Where Temple's bound loses for ¹A₁, ³A₁ and ³E in LiH₃⁴⁺ (right-angled pyramid, R = 1.5 bohr)

Two electrons move in the continuum around fixed nuclei: H(1), H(2) and H(3) are each a distance R from Li, in three perpendicular directions, where R = 1.5. In atomic units Ĥ = h₁ + h₂ + 1/r₁₂, with h = −∇²/2 − 3/r_Li − 1/r_H(1) − 1/r_H(2) − 1/r_H(3). Energies omit the nuclear repulsion, 3·3/1.5 + 3·1/2.121 ≈ 7.414. The point group is C3v, with Li at (0, 0, −0.43), H(1) at (1.22, 0, 0.43), H(2) at (−0.61, 1.06, 0.43) and H(3) at (−0.61, −1.06, 0.43). In each of the sectors ¹A₁ (totally symmetric), ³A₁ and ³E (transforming like x), the levels are E₀ ≤ E₁ ≤ …, with each multiplet counted once. How is a trial function's residual spread over kinetic energy, and what does weighting it gain?

Bounds are rounded outwards (lower ones and ρ down, upper ones up), and gaps and percentages come from the printed numbers. Gaps, w and w·m are rounded up, and shares of ‖r‖² down.

Certified lower bounds on the levels of h include −6.518 (1a₁), −3.369 (2a₁), −3.144 (1e), −2.510 (3a₁), −1.989 (2e), −1.820 (4a₁) and −1.799 (3e). Their sums bound the levels of Ĥ, as the repulsion is positive. Bazley's projection, 1/r₁₂ ≥ (Q r₁₂ Q)⁻¹ with Q spanned by the pairs of 39 orbitals, restores part of it:

sector | some low configurations without repulsion | Bazley's E₀ ≥ | Bazley's E₁ ≥
¹A₁ | (1a₁)² −13.036, 1a₁ 2a₁ −9.887, 1a₁ 3a₁ −9.028 | −11.460 | −9.047
³A₁ | 1a₁ 2a₁ −9.887, 1a₁ 3a₁ −9.028, 1a₁ 4a₁ −8.338 | −9.188 | −8.368
³E | 1a₁ 1e −9.662, 1a₁ 2e −8.507, 1a₁ 3e −8.317 | −8.952 | −7.948

For a normalized ψ of K symmetrized correlated Gaussians, λ = ⟨Ĥ⟩ is an upper bound and r = (Ĥ − λ)ψ is the residual. If λ < ρ ≤ E₁, then (Ĥ − E₀)(Ĥ − ρ) ≥ 0, which gives Temple's E₀ ≥ λ − ‖r‖²/(ρ − λ). Even with half its kinetic energy, h is certified to stay above −12. So with T the electrons' kinetic energy and any s > 0, Ĥ + c ≥ (T + s)/2 for c = 24 + s/2. Dividing the product by Ĥ + c discounts the residual's short wavelengths, and gives the weighted bound E₀ ≥ λ − μ(ρ + c)/(ρ − λ) for a certified μ ≥ 2⟨r|(T + s)⁻¹|r⟩. Both norms are rounded up far enough to cover the rounding of λ.

Both norms come from m(t) = ⟨r|exp(−tT)|r⟩, in which kinetic energies above about 1/t are damped: ‖r‖² = m(0), and μ must be at least 2∫exp(−st)m(t)dt over t > 0. That integrand is convex, so trapezoids overestimate it, and any μ ≥ Σ w·m will do. The weight w is exp(−st) times the lengths of the intervals beside t, with 2/s for the unbounded one. Each sector's first table has m for several bases, and that sum for the largest, all rounded up. Its second compares some smaller bases' gaps with their error, estimated by the height δ of their λ above the best one.

¹A₁ has ρ = −9.047, s = 5 and c = 26.5:

t | m, K = 8 | m, K = 32 | m, K = 128 | w | w·m
0 | 13.0 | 2.57 | 0.335 | 1.00×10⁻⁶ | 3.35×10⁻⁷
1×10⁻⁶ | not computed | not computed | 0.0141 | 5.00×10⁻⁶ | 7.05×10⁻⁸
5×10⁻⁶ | not computed | not computed | 0.00394 | 1.90×10⁻⁵ | 7.49×10⁻⁸
2×10⁻⁵ | not computed | 0.292 | 0.00130 | 9.50×10⁻⁵ | 1.24×10⁻⁷
0.0001 | 5.25 | 0.0866 | 0.000432 | 0.000480 | 2.08×10⁻⁷
0.0005 | 1.90 | 0.0248 | 0.000158 | 0.00190 | 3.01×10⁻⁷
0.002 | 0.716 | 0.00753 | 5.76×10⁻⁵ | 0.00941 | 5.43×10⁻⁷
0.01 | 0.161 | 0.00149 | 1.28×10⁻⁵ | 0.0457 | 5.85×10⁻⁷
0.05 | 0.0254 | 0.000302 | 1.78×10⁻⁶ | 0.148 | 2.64×10⁻⁷
0.2 | 0.00435 | 4.51×10⁻⁵ | 2.11×10⁻⁷ | 0.203 | 4.29×10⁻⁸

The sum is at most 2.55×10⁻⁶. With μ = 2.55×10⁻⁶ and λ = −11.3277853 the gap is 2.55×10⁻⁶·17.453/2.2807853 ≤ 0.0000196, against Temple's 0.335/2.2807853 ≤ 0.147. So E₀ ∈ [−11.3278049, −11.3277853].

K | λ | δ | ‖r‖² | μ | Temple gap/δ | weighted gap/δ
2 | −11.127 | 0.201 | 35.6 | 0.402 | 85 | 17
4 | −11.274 | 0.0538 | 22.9 | 0.115 | 191 | 17
8 | −11.316 | 0.0118 | 13.0 | 0.0263 | 486 | 17
16 | −11.3263 | 0.00149 | 5.77 | 0.00354 | 1699 | 18
32 | −11.32765 | 0.000135 | 2.57 | 0.000362 | 8347 | 21

³A₁ has ρ = −8.368, s = 5 and c = 26.5:

t | m, K = 8 | m, K = 32 | m, K = 128 | w | w·m
0 | 11.3 | 2.65 | 0.391 | 5.00×10⁻⁶ | 1.96×10⁻⁶
5×10⁻⁶ | not computed | not computed | 0.0267 | 2.00×10⁻⁵ | 5.34×10⁻⁷
2×10⁻⁵ | not computed | 0.604 | 0.00968 | 9.50×10⁻⁵ | 9.20×10⁻⁷
0.0001 | not computed | 0.216 | 0.00276 | 0.000480 | 1.33×10⁻⁶
0.0005 | 2.26 | 0.0805 | 0.000784 | 0.00190 | 1.49×10⁻⁶
0.002 | 0.813 | 0.0263 | 0.000262 | 0.00941 | 2.47×10⁻⁶
0.01 | 0.292 | 0.00702 | 6.87×10⁻⁵ | 0.0457 | 3.14×10⁻⁶
0.05 | 0.0526 | 0.00138 | 1.19×10⁻⁵ | 0.148 | 1.77×10⁻⁶
0.2 | 0.00862 | 0.000203 | 1.62×10⁻⁶ | 0.203 | 3.29×10⁻⁷

The sum is at most 1.40×10⁻⁵. With μ = 1.40×10⁻⁵ and λ = −9.175574 the gap is 1.40×10⁻⁵·18.132/0.807574 ≤ 0.000315, against Temple's 0.391/0.807574 ≤ 0.485. So E₀ ∈ [−9.175889, −9.175574].

K | λ | δ | ‖r‖² | μ | Temple gap/δ | weighted gap/δ
1 | −8.420 | 0.756 | 27.3 | 1.14 | 694 | 526
2 | −8.967 | 0.209 | 25.8 | 0.351 | 206 | 51
4 | −9.093 | 0.0826 | 18.0 | 0.106 | 301 | 32
8 | −9.153 | 0.0226 | 11.3 | 0.0406 | 637 | 41

³E has ρ = −7.948, s = 5 and c = 26.5:

t | m, K = 8 | m, K = 32 | m, K = 128 | w | w·m
0 | 9.95 | 2.27 | 0.406 | 5.00×10⁻⁶ | 2.03×10⁻⁶
5×10⁻⁶ | not computed | not computed | 0.0198 | 2.00×10⁻⁵ | 3.96×10⁻⁷
2×10⁻⁵ | not computed | 0.482 | 0.00803 | 9.50×10⁻⁵ | 7.63×10⁻⁷
0.0001 | not computed | 0.172 | 0.00254 | 0.000480 | 1.22×10⁻⁶
0.0005 | 1.95 | 0.0655 | 0.000937 | 0.00190 | 1.79×10⁻⁶
0.002 | 0.648 | 0.0224 | 0.000385 | 0.00941 | 3.63×10⁻⁶
0.01 | 0.242 | 0.00623 | 0.000118 | 0.0457 | 5.40×10⁻⁶
0.05 | 0.0481 | 0.00139 | 2.65×10⁻⁵ | 0.148 | 3.93×10⁻⁶
0.2 | 0.00903 | 0.000242 | 3.56×10⁻⁶ | 0.203 | 7.23×10⁻⁷

The sum is at most 1.99×10⁻⁵. With μ = 1.99×10⁻⁵ and λ = −8.938949 the gap is 1.99×10⁻⁵·18.552/0.990949 ≤ 0.000373, against Temple's 0.406/0.990949 ≤ 0.410. So E₀ ∈ [−8.939322, −8.938949].

K | λ | δ | ‖r‖² | μ | Temple gap/δ | weighted gap/δ
1 | −8.198 | 0.741 | 22.7 | 1.06 | 123 | 106
2 | −8.734 | 0.205 | 23.0 | 0.347 | 143 | 40
4 | −8.865 | 0.0739 | 16.2 | 0.107 | 239 | 29
8 | −8.921 | 0.0179 | 9.95 | 0.0349 | 571 | 37

At most 2.72 m(t) of ‖r‖² can lie at kinetic energies T < 1/t, so the rest lies higher. That share is shown for the largest basis, using a lower bound on its ‖r‖². The table also gives the factors by which the error and the two norms fall as K grows, and the enclosure's width relative to the ionization energy (the ion's ground energy, from a separate trial function, less this level's upper bound: −6.516 + 11.327 = 4.811 for ¹A₁, −6.516 + 9.175 = 2.659 for ³A₁, −6.516 + 8.938 = 2.422 for ³E).

sector | share of ‖r‖² | K | δ falls by | μ by | ‖r‖² by | width | seconds for the largest basis
¹A₁ | 1 − 2.72·0.0141/0.333 ≥ 88% at T > 1000000 | 8 → 32 | 87 | 73 | 5.1 | 0.00041% | 55
³A₁ | 1 − 2.72·0.0267/0.390 ≥ 81% at T > 200000 | 2 → 8 | 9.2 | 8.6 | 2.3 | 0.012% | 56
³E | 1 − 2.72·0.0198/0.405 ≥ 86% at T > 200000 | 2 → 8 | 11 | 9.9 | 2.3 | 0.015% | 63